Bose–Hubbard model on the maple-leaf lattice at fixed chemical potential: moment bootstrap

Each site of the infinite maple-leaf lattice (the 3.3.3.3.6 tiling, whose bonds form disjoint hexagons, disjoint triangles and dimers) holds any number of bosons, n = b†b. A site has 2 hexagon bonds, 2 triangle bonds and 1 dimer bond.
H = −Σ_hexagon (b_i†b_j + h.c.) − Σ_triangle (b_i†b_j + h.c.) − 3 Σ_dimer (b_i†b_j + h.c.) + (5/2) Σ n_i(n_i − 1).
Bound e, the lowest energy per site over all particle numbers.

Bounds and proved ranges are rounded outwards (lower ends down, upper ends up). Gaps come from the rounded bounds.

For a first lower bound, dropping (b_i − b_j)†(b_i − b_j) ≥ 0 from every bond leaves (5/2)n(n − 1) − 7n on each site. For n = 0, 1, 2, … this convex function starts 0, −7, −9, −6, 2, so e ≥ −9.

Trial states give the upper bounds −5.915 from a mean-field product with ⟨n⟩ = 1.62 and |⟨b⟩| = 1.23; −6.013 from a product of clusters of 4 sites.

The bootstrap works with the moments of a large periodic lattice's ground state, which stays a ground state when averaged over the space group, complex conjugation and the global phase. Let 1 be a neighbour of site 0 across a hexagon bond, 2 be a neighbour across a triangle bond and 3 be a neighbour across a dimer bond, and average over the choices. Then
e = (5/2)⟨b†²b²⟩ − 2⟨b₀†b₁⟩ − 2⟨b₀†b₂⟩ − 3⟨b₀†b₃⟩.
Minimizing this under constraints that the ground state obeys gives a lower bound. For any operators O, the matrix ⟨O†O′⟩ is positive (positivity), and ⟨[H, O]⟩ = 0 (stationarity). As no O can lower the energy, the matrix G(O, O′) = ½⟨O†[H, O′] + O′†[H, O]⟩ is positive too (stability). For example,
G(b, b) = −5⟨b†²b²⟩ + 2⟨b₀†b₁⟩ + 2⟨b₀†b₂⟩ + 3⟨b₀†b₃⟩
G(b†, b†) = 10⟨n⟩ + 5⟨b†²b²⟩ − 2⟨b₀†b₁⟩ − 2⟨b₀†b₂⟩ − 3⟨b₀†b₃⟩
G(n, n) = 2⟨b₀†b₁⟩ + 2⟨b₀†b₂⟩ + 3⟨b₀†b₃⟩
G(b², b²) = −5⟨b†²b²⟩ − 10⟨b†³b³⟩ + 4⟨b₀†²b₀b₁⟩ + 4⟨b₀†²b₀b₂⟩ + 6⟨b₀†²b₀b₃⟩
G(b†b², b†b²) = −5⟨b†²b²⟩ − 15⟨b†³b³⟩ − 5⟨b†⁴b⁴⟩ + 4⟨b₀†²b₀b₁⟩ + 4⟨b₀†²b₀b₂⟩ + 6⟨b₀†²b₀b₃⟩ + 2⟨b₀†³b₀²b₁⟩ + 2⟨b₀†³b₀²b₂⟩ + 3⟨b₀†³b₀²b₃⟩
G(b†², b†²) = 10 + 80⟨n⟩ + 65⟨b†²b²⟩ + 10⟨b†³b³⟩ − 8⟨b₀†b₁⟩ − 8⟨b₀†b₂⟩ − 12⟨b₀†b₃⟩ − 4⟨b₀†²b₀b₁⟩ − 4⟨b₀†²b₀b₂⟩ − 6⟨b₀†²b₀b₃⟩
G(b, b†b²) = −5⟨b†²b²⟩ − 5⟨b†³b³⟩ + 2⟨b₀†²b₀b₁⟩ + 2⟨b₀†²b₀b₂⟩ + 3⟨b₀†²b₀b₃⟩

The first rung is positivity for the operators 1, b₀², b₀³, and b, b† and n on site 0 and its 5 neighbours. Later rungs add stationarity and stability, which grow with the moments in use, and these groups of operators with their adjoints (not counting any that the first rung has):
hops (10 operators): b_i†b_j, n_j on bonds at site 0
far (48 operators): b within three steps
cubics (52 operators): b_i, n_i b_i, n_i b_j, b_i†b_j² on the hops' bonds
pairs (21 operators): b_i², b_i b_j there
quartics (31 operators): b_i†²b_i², b_i†²b_i b_j, n_i n_j there
integers: ⟨O†(n₀ − m)(n₀ − m − 1)O′⟩ is positive, for m = 0…3 and O of degree 2 or less
Each dual certificate is checked in interval arithmetic. Its residual is controlled by a priori bounds ⟨b†ᵏbᵏ⟩ ≤ 2.4, 3.4, 6.2, 13, … for k = 1, 2, …, which follow from G(bᵏ, bᵏ) ≥ 0.

Each row keeps the earlier constraints. Where there was a choice, the first column shows the gap that each candidate would leave, and the best was taken. Gaps to −6.013 are relative to the size of the best trial state's hopping energy, which is 10.7.
gap if added | added | moments | largest matrix | e ≥ | gap | seconds (other candidates excluded)
– | first rung | 19 | 7 | −9.026 | 28% | 0.04
– | stationarity and stability | 42 | 7 | −9.026 | 28% | 0.02
hops 5.1%, far 28%, cubics 6.7%, pairs 28%, quartics 22%, integers 28% | hops | 113 | 17 | −6.561 | 5.1% | 0.03
far 5.1%, cubics 3.4%, pairs 4.0%, quartics 3.1%, integers 4.9% | quartics | 843 | 48 | −6.348 | 3.1% | 0.7
far 3.1%, cubics 2.9%, pairs 3.1%, integers 3.1% | cubics | 2227 | 48 | −6.323 | 2.9% | 9
far 1.9%, pairs 2.9%, integers 2.9% | far | 4377 | 56 | −6.219 | 1.9% | 61
pairs 1.9%, integers 1.9% | pairs | 4377 | 56 | −6.219 | 1.9% | 59
– | integers | 4377 | 56 | −6.218 | 1.9% | 64
The last rung has 578 stationarity equations. Its gap is 4.1% without stability, 3.4%* without quartics, 3.1% without cubics, 2.9% without far, 2.7% without hops, 2.0% without stationarity and still 1.9% without pairs or without integers. An asterisk means that the solver stalled short of the optimum, and the entry is the best that was certified with those constraints or some of them.

Some optimal moments of the first and last rungs follow. They are uncertified, and quantities at an optimum use their unrounded values. Extremizing a moment on the last rung, with the energy held below the best trial state's, proves a range for it. A dash marks a first-rung moment that isn't in e, or a range that wasn't calculated.
moment | first rung | last rung | proved range
⟨n⟩ | 1.90 | 1.65 | 1.56 to 1.73
⟨b†²b²⟩ | 1.71 | 1.89 | 1.68 to 2.07
⟨b₀†b₁⟩ | 1.90 | 1.55 | 1.40 to 1.60
⟨b₀†b₂⟩ | 1.900 | 1.549 | –
⟨b₀†b₃⟩ | 1.900 | 1.584 | –
⟨n₀n₁⟩ | – | 2.620 | –
⟨b†³b³⟩ | – | 1.460 | –
At the last optimum, G(b, b†b²)² ≤ G(b, b) G(b†b², b†b²) reads 1.98² ≤ 1.49 × 7.88. The density is strictly between 1 and 2, which excludes a Mott insulator of integer filling. Maximizing e under the same constraints, with no trial state, gives e ≤ −1.197. In all, −6.218 ≤ e ≤ −6.013. Fitted to the last rung's moments, the operator A ≈ b₀ + 0.31n₀b₀ − 0.2 Σ_hexagon b_j − 0.17 Σ_triangle b_j − 0.58 Σ_dimer b_j + 0.014n₀ Σ_hexagon b_j + 0.0052n₀ Σ_triangle b_j + 0.017n₀ Σ_dimer b_j − 0.022 Σ_hexagon n_j b_j − 0.019 Σ_triangle n_j b_j − 0.058 Σ_dimer n_j b_j has ⟨A†A⟩ = 0.00069 before rounding, against 1.7 for its first term alone, so its square is a nearly tight constraint.

With stationarity, stability, hops, quartics and cubics added, at other chemical potentials:
coefficient of Σ n | e ≥ | trial state's e | ⟨n⟩
5/2 | −2.83 | −2.59 | 0.94 to 1.22
5/4 | −4.41 | −4.13 | 1.22 to 1.49
−5/4 | −8.57 | −8.23 | 1.76 to 2.02
−5/2 | −11.14 | −10.77 | 2.02 to 2.28